Coupled CH₃ and CD₃ tops in dimethylsilane

In dimethylsilane (SMILES C[SiH2]C), top 1 is a CH₃ on Si and top 2 a CD₃ on Si. Let φᵢ be top i's angle from the potential's minimum, right-handed about the bond that points out to it. With pᵢ = −i∂/∂φᵢ, yᵢ = 1 − cos 3φᵢ and sᵢ = sin 3φᵢ, the model on the torus is, in cm⁻¹,

H = 5.7p₁² + 3.13p₂² − 0.71p₁p₂ + 278y₁ + 278y₂ + 22y₁y₂ − 19s₁s₂.

The potential was fitted to MP2/def2-TZVP energies of relaxed structures (rms error 3 cm⁻¹), and the kinetic terms come from the moments of inertia; the rounded numbers define H. Each pᵢ is conserved modulo 3. Let E(σ₁,σ₂) be the lowest level with pᵢ ≡ σᵢ, and bound E(0,0), E(1,0), E(0,1), E(1,1) and E(1,−1) well enough to order them. All claims are about this model, not about experiment.

Bounds, including derived ones and the separated tops' levels, are rounded outwards (lower ones down, upper ones up), unless marked ≈. The percentage comes from the printed numbers.

First separate the tops, using −0.71p₁p₂ ≥ −0.355(p₁² + p₂²), 22y₁y₂ ≥ 0 and −19s₁s₂ ≥ −9.5(s₁² + s₂²). Then H ≥ h₁ + h₂, with h₁ = 5.345p₁² + 278y₁ − 9.5s₁² and h₂ = 2.775p₂² + 278y₂ − 9.5s₂². Plane waves with a bounded tail give their two lowest levels from below: h₁ has 76.392 and 223.498 for σ = 0, and 76.394 and 223.424 for σ = ±1; h₂ has 55.583 and 163.953 for σ = 0, and 55.583 and 163.953 for σ = ±1. The sum of the two tops' lowest levels bounds a sector's lowest level. The smaller sum with one top excited, β, bounds its next level.

sector | separable bound | β
(0,0) | 131.975 | 240.345
(1,0) | 131.977 | 240.347
(0,1) | 131.975 | 240.345
(1,1) | 131.977 | 240.347
(1,−1) | 131.977 | 240.347

Against the upper bound E(0,0) ≤ 142.219993 found below, this is 10.2 too low (7.2% of E(0,0), in 400 ms), whereas the product state closest to the last Ritz vector below gives E(0,0) ≤ 142.233, 0.013 higher. Switching on one coupling at a time (uncertified), −0.71p₁p₂ moves the level by −0.12 and leaves a slack of 5.8; 22y₁y₂ moves the level by 0.37 and leaves a slack of 0.38; −19s₁s₂ moves the level by −0.059 and leaves a slack of 4.1.

In waves with pᵢ = σᵢ + 3kᵢ, the diagonal is the kinetic energy plus 578, and the elements for a step in (p₁, p₂) are −150 for ±(3, 0), −150 for ±(0, 3), 10.25 for ±(3, 3) and 0.75 for ±(3, −3). Keep |kᵢ| ≤ M. The Ritz vector's mean and variance, evaluated exactly, go into Temple's inequality with β. In the table it first beats the separable bound at M = 3, where it is 142.608 − 256.54/(240.345 − 142.608) ≈ 139.98 for E(0,0). Differences between sectors are taken before the levels' bounds are rounded.

M | E(0,0) | E(1,0) − E(0,0) | E(0,1) − E(0,0) | E(1,1) − E(1,−1) | time
1 | [−279, 203] | [−533, 485] | [−513, 484] | [−573, 585] | –
2 | [116, 149] | [−35, 33] | [−34, 33] | [−38, 38] | 10 ms
3 | [139.9, 142.7] | [−3.0, 2.7] | [−3.2, 2.8] | [−3.7, 3.7] | 30 ms
4 | [142.11, 142.24] | [−0.13, 0.12] | [−0.17, 0.13] | [−0.20, 0.20] | 40 ms
5 | [142.2175, 142.2203] | [−0.0004, 0.0052] | [−0.0049, 0.0030] | [−0.006, 0.006] | 60 ms
6 | [142.219959, 142.219995] | [0.002400, 0.002472] | [−6×10⁻⁵, 6×10⁻⁵] | [−9×10⁻⁵, 9×10⁻⁵] | 90 ms
7 | [142.219992, 142.219993] | [0.0024364, 0.0024370] | [1.95×10⁻⁵, 2.06×10⁻⁵] | [−8×10⁻⁷, 8×10⁻⁷] | 100 ms
8 | [142.219992, 142.219993] | [0.0024366, 0.0024367] | [2.0238×10⁻⁵, 2.0244×10⁻⁵] | [−5.5×10⁻⁹, 3.0×10⁻⁹] | 200 ms
9 | [142.219992, 142.219993] | [0.0024366, 0.0024367] | [2.0242×10⁻⁵, 2.0243×10⁻⁵] | [−1.251×10⁻⁹, −1.219×10⁻⁹] | 200 ms
10 | [142.219992, 142.219993] | [0.0024366, 0.0024367] | [2.0242×10⁻⁵, 2.0243×10⁻⁵] | [−1.2353×10⁻⁹, −1.2351×10⁻⁹] | 400 ms

The sign of E(1,0) − E(0,0) is fixed at M = 6, the sign of E(0,1) − E(0,0) is fixed at M = 7 and the sign of E(1,1) − E(1,−1) is fixed at M = 9. The last row's bounds also put E(1,0) − E(0,1) in [0.0024164, 0.0024165] and E(1,1) − E(1,0) in [2.0241×10⁻⁵, 2.0242×10⁻⁵], so the order in dimethylsilane is E(0,0) < E(0,1) < E(1,0) < E(1,1) < E(1,−1). The splitting E(1,0) − E(0,0) is 73.047 to 73.051 MHz. For independent tops the splittings would add; here the mean of E(1,±1) departs from that by an amount in [−3.72×10⁻¹¹, −3.70×10⁻¹¹]. Alone, and uncertified, −0.71p₁p₂ would make E(1,1) − E(1,−1) equal to −1.8×10⁻⁹, and −19s₁s₂ to 6.2×10⁻¹³.

Gaps and ratios use the printed bounds unless stated. Intermediate decimals and uncertified values are each rounded from full precision. The conclusions use the row M = 10.